Glauber dynamics of the Ising antiferromagnet in a field on the body-centred cubic lattice

Every site of the body-centred cubic lattice (each site has 8 neighbours) has a spin + or −. A configuration's weight has a factor 3/4 per bond with equal spins and 5 per +. At rate 1 each site is redrawn given the rest. Bound the generator's least nonzero decay rate Δ, for all large periodic systems whose sides are multiples of 6 cells.

All bounds and ranges are rounded outwards (lower limits down, upper ones up). The percentage width comes from the printed bounds.

Dobrushin's bound. A one-site difference between two coupled copies heals at rate 1. It spreads to a neighbour no faster than its influence, the total variation by which it changes that neighbour's law. So Δ ≥ 1 − Σ influence. Throughout, outside neighbours are treated as independent, even if shared or adjacent, which only adds cases. A site's law, as one neighbour (the partner) changes, with one row for each value of its odds:
other neighbours | odds +:− without the partner | P(+) if the partner is +, − | influence (decimals rounded up)
+++++++ | 10935:16384 | 32805/98341, 3645/7741 | 0.1373
++++++− | 1215:1024 | 3645/7741, 405/661 | 0.1419
+++++−− | 135:64 | 405/661, 45/61 | 0.1250
++++−−− | 15:4 | 45/61, 5/6 | 35/366
+++−−−− | 20:3 | 5/6, 80/89 | 35/534
++−−−−− | 320:27 | 80/89, 1280/1361 | 0.0417
+−−−−−− | 5120:243 | 1280/1361, 20480/21209 | 0.0252
−−−−−−− | 81920:2187 | 20480/21209, 327680/334241 | 0.0148
With the largest influences rounded up, 1 − (8·0.1419) is about −0.14, so it fails.

Pairs. Minus the generator is a sum H of projectors hₓ = 1 − (conditional average over site x), which commute unless adjacent, so H² ≥ H + Σ{h,h′} over bonds. Also {h,h′} ≥ −c(h + h′), with c the two sites' maximal correlation given the rest. The largest distinct values:
their odds without each other | joint weights | c²
1215:1024, 1215:1024 | [[1476225,1658880], [1658880,1048576]] | 0.02012
So the largest c equals the largest influence, and this gains nothing on Dobrushin.

The coefficient of h may depend on the other sites, which h leaves alone. An exact check shows {h,h′} + ah + a′h′ ≥ 0 with these a, listed by the site's odds without its partner, for partner +, −:
10935:16384 → 0.118, 0.15; 81920:2187 → 0.014, 0.111; 1215:1024 → 0.114, 0.177; 5120:243 → 0.022, 0.133; 135:64 → 0.099, 0.188; 320:27 → 0.035, 0.151; 15:4 → 0.077, 0.183; 20:3 → 0.054, 0.168
Over its bonds, a site's a add up, in some of the tightest cases, to 8·0.118 = 0.944 amid ++++++++; 0.15 + 7·0.114 = 0.948 amid +++++++−; 2·0.177 + 6·0.099 = 0.948 amid ++++++−−; 3·0.188 + 5·0.077 = 0.949 amid +++++−−−; 4·0.183 + 4·0.054 = 0.948 amid ++++−−−−; 3·0.035 + 5·0.168 = 0.945 amid +++−−−−−; 2·0.022 + 6·0.151 = 0.95 amid ++−−−−−−. The largest possible sum is 0.95, so Δ ≥ 0.05.

Clusters. A semidefinite program shares the products in H² among the bonds and the connected sets of k sites, so that each set's Σb{h,h′} + Σah is ≥ 0 for every boundary. Then Δ ≥ 1 − Σa, summed over the sets that contain a site.
k | shapes | boundary cases | Δ ≥ (each a constant) | Δ ≥ (each a depends on the neighbours) | unknowns in the latter | seconds
2 | 1 | 36 | fails (≈ −0.13) | 0.0574 | 16 | 0.06
3 | 1 | 288 | fails (≈ −0.12) | 0.0742 | 55 | 0.8
4 | 3 | 2758 | fails (≈ −0.11) | 0.0804 | 129 | 39
Without the positive products of non-neighbours, k = 4 gives 0.0742.

Upper bound. Δ ≤ ⟨H²⟩/⟨H⟩ for any test function. Take Σεₓuₓ, with u = 1, −1 on +, − and ε alternating in sign. With dₓ = hₓuₓ, the ratio is 1 + 2Σ_bonds Re(ε*ε′)⟨dd′⟩/Σ_sites |ε|²⟨d²⟩. Each average lies between its extremes over all boundary conditions of a surrounding patch:
patch | ⟨d²⟩ | ⟨dd′⟩ | Δ ≤
16 sites (0.08 s) | 0.401 to 0.938 | 0.042 to 0.13 | 0.642
20 sites (1 s) | 0.408 to 0.933 | 0.043 to 0.128 | 0.632
Per cell, the last is 1 + (−8·0.043)/(0.933). So 0.0804 ≤ Δ ≤ 0.632, a width of 87% of the upper bound.